Stability against breakup of charges (−1, −1, +4, −1) of masses (10, 2, 1, 1)

Four point charges move in continuous three-dimensional space, with H = Σ pᵢ²/2mᵢ + Σᵢ<ⱼ qᵢqⱼ/rᵢⱼ and ħ = 1. Particles 1 to 4 have charges −1, −1, +4, −1 and masses 10, 2, 1, 1. E is the bottom of the spectrum, at zero total momentum. Labels such as 13 name groups of particles. Is there a bound state, and by how much?

All bounds are rounded outwards (lower ones down, upper ones up). Percentages come from the printed numbers and, except the first trial function's, are rounded down.

By the HVZ theorem the continuum starts at the lowest breakup into two fragments. A trial energy proves binding only against lower bounds on those. A fragment with no attraction counts as 0, and a pair with attraction −g/r and ν = 1/mᵢ + 1/mⱼ has −g²/(2ν). Triples are bounded below by a verified local energy (Barta) or by their pairs. Upper bounds come from Gaussians or from their own breakups. Rounded outwards:
13: g = 4, ν = 1.1, energy [−7.2728, −7.2727]
23: g = 4, ν = 1.5, energy [−5.3334, −5.3333]
34: g = 4, ν = 2, energy −4
123: [−12.1619, −12.1291], at least 66% below its pair 13
134: [−10.5546, −10.5307], at least 44% below its pair 13
234: [−8.4132, −8.4006], at least 57% below its pair 23

The breakups are:
fragments | their charges | energy
123 + 4 | +2, −1 | [−12.1619, −12.1291]
134 + 2 | +2, −1 | [−10.5546, −10.5307]
234 + 1 | +2, −1 | [−8.4132, −8.4006]
13 + 24 | +3, −2 | [−7.2728, −7.2727]
14 + 23 | −2, +3 | [−5.3334, −5.3333]
12 + 34 | −2, +3 | −4
124 + 3 | −3, +4 | 0
The lowest is 123 + 4. If the lowest breakup has oppositely charged fragments, their 1/r tail binds them. Here every breakup is of that type. So the system is bound whatever a trial function gives.

A first trial function is exp(−Σ aᵢⱼrᵢⱼ²), with a₁₃ = 3.4, a₂₃ = 1.3, a₃₄ = 0.45 and the rest zero. Its kinetic energy is (3/2)Σaν ≈ (3/2)(3.4 × 1.1 + 1.3 × 1.5 + 0.45 × 2) ≈ 9.89. Each ⟨1/r⟩ is √(8/(πΩ)), where Ω is the pair's resistance in a network of conductances aᵢⱼ: Ω₁₂ = 1.063, Ω₁₃ = 0.2941, Ω₁₄ = 2.516, Ω₂₃ = 0.7692, Ω₂₄ = 2.991, Ω₃₄ = 2.222. The potential energy is 1.548 − 4 × 2.943 + 1.006 − 4 × 1.819 + 0.9227 − 4 × 1.071 ≈ −19.86. The total, about −9.97, is 18% short of −12.1619.

Sums of such Gaussians, with every aᵢⱼ locally optimized as a random search adds terms, under a growing cap on their widths, give in ball arithmetic the upper bounds U. Margins are relative, and rounded down.
Gaussians | U | margin below −12.1619 | below −12.1291 (no proof) | seconds
1 | −11.77 | −3.23% | −2.97% | 0.04
3 | −13.22 | 8.70% | 8.99% | 0.1
8 | −13.80 | 13.4% | 13.7% | 0.4
20 | −13.9427 | 14.6% | 14.9% | 1.4
60 | −13.9757 | 14.9% | 15.2% | 3.8
200 | −13.9781 | 14.9% | 15.2% | 15

U first passes −12.1619 with three Gaussians. The system is bound, by at least 1.81. A separate splitting of H into triples gives E ≥ −14.296, so the binding energy is at most 2.17.

In the last trial state (⟨1/r⟩ is rounded so as to raise the energy, and ⟨r⟩ is uncertified):
pairs | qᵢqⱼ | ⟨1/r⟩ | ⟨r⟩ | ⟨r⟩ of the pair alone
12 | +1 | 2.4158 | 0.546 | –
13 | −4 | 3.8746 | 0.380 | 0.413
14 | +1 | 1.5932 | 0.871 | –
23 | −4 | 2.7381 | 0.538 | 0.563
24 | +1 | 1.3613 | 0.988 | –
34 | −4 | 1.7188 | 0.872 | 0.750